An off-centre donor in a parabolic well and a parallel magnetic field

The confinement has ω_x = 0.25, and B = 0.5 lies along z. In effective atomic units and without spin, H = ½(p + A)² + 0.03125(x − 1)² − 1/r, with A = (0, ½x, 0). Enclose E, the second level with even parity under z → −z, in the 3D continuum.

Bounds, including intermediate ones, are rounded outwards (lower ones down, upper ones up). Gaps and percentages come from the printed numbers.

Expanded, H = H₀ − 1/r with H₀ = ½p² + (5/32)x² − 0.0625x + ½x p_y + 0.03125. Its normal modes have Ω⁴ − 0.3125Ω² = 0, or Ω = 0 and 0.5590, and motion along z is free. So its spectrum in the sector starts at E₀ ≈ 0.2795.

Giving 0.08p² to the attraction puts its level n = 2 at −0.125/0.16. Then H₀ − 0.08p² has Ω⁴ − 0.2625Ω² = 0, or Ω = 0 and 0.5123; and a classical minimum of −0.1, so it's at least 0.1561. Together, E ≥ −0.6252.

To prove E ≥ ε, show that H − ε has at most one negative eigenvalue. For a share t of the kinetic energy, write H − ε = [t(p² + λ²)/2 − 1/r] + W. The bracket is diagonal in the Sturmians, which are Coulomb functions with the common exponent λ and ⟨1/r⟩ = 1. Its entries are tλn − 1, with n = radial nodes + ℓ + 1, so only the first few are negative. If W ≥ 0, then W ≥ WP(PWP)⁻¹PW for any projector P (Aronszajn), and with P on a few Sturmians that leaves a finite matrix.

Now P takes all Sturmians with n ≤ N. The upper bound is Rayleigh–Ritz's in the same shells, with its own λ, and both are checked in interval arithmetic.
N | functions | λ | t | lower | upper | gap/binding | seconds, given λ
2 | 4 | 2.4 | 0.16 | −0.31 | 0.16 | 1.6 | 0.02
3 | 10 | 2 | 0.156 | −0.16 | 0.10 | 0.86 | 0.02
5 | 35 | 2 | 0.135 | −0.065 | 0.009 | 0.25 | 0.03
7 | 84 | 2 | 0.127 | −0.039 | −0.0129 | 0.087 | 0.08
10 | 220 | 2 | 0.123 | −0.0256 | −0.0208 | 0.016 | 0.4
14 | 560 | 2 | 0.12 | −0.02238 | −0.02186 | 0.0017 | 1
With E₀ ≈ 0.279508, the binding energy obeys 0.30136 ≤ E₀ − E ≤ 0.30189, and relative gaps use its lower end. The earlier lower bound falls short of the best upper one by 200% (shared kinetic energy).

Keeping only the lowest angular momenta, at N = 10 and the same λ, with t searched afresh:
max ℓ | its weight in ψ at N = 14 (uncertified) | lower | upper
0 | 0.0237 | none found | 0.571
1 | 0.7217 | −0.21 | 0.078
2 | 0.0984 | −0.13 | 0.065
3 | 0.1163 | −0.056 | 0.002
4 | 0.0192 | −0.056 | −0.004

The best Ritz function's moments (uncertified) are ⟨1/r⟩ ≈ 0.435, ⟨x²⟩ ≈ 2.30, ⟨y²⟩ ≈ 3.81, ⟨z²⟩ ≈ 2.76, ⟨x⟩ ≈ 0.738 and ⟨L_z⟩ ≈ −0.795.

Other levels, bounded the same way:
sector | level | lower | upper | level − E ≥ | ≤
odd in z | 1 | 0.0734 | 0.0775 | 0.0952 | 0.0999
even in z | 1 | −0.39839 | −0.39837 | −0.37653 | −0.37599

Varying a factor on the confining frequencies:
factor | E₀ | binding at least | at most
0.7 | 0.2649 | 0.3192 | 0.3212
1 | 0.2795 | 0.30136 | 0.30189
1.4 | 0.3052 | 0.2791 | 0.2812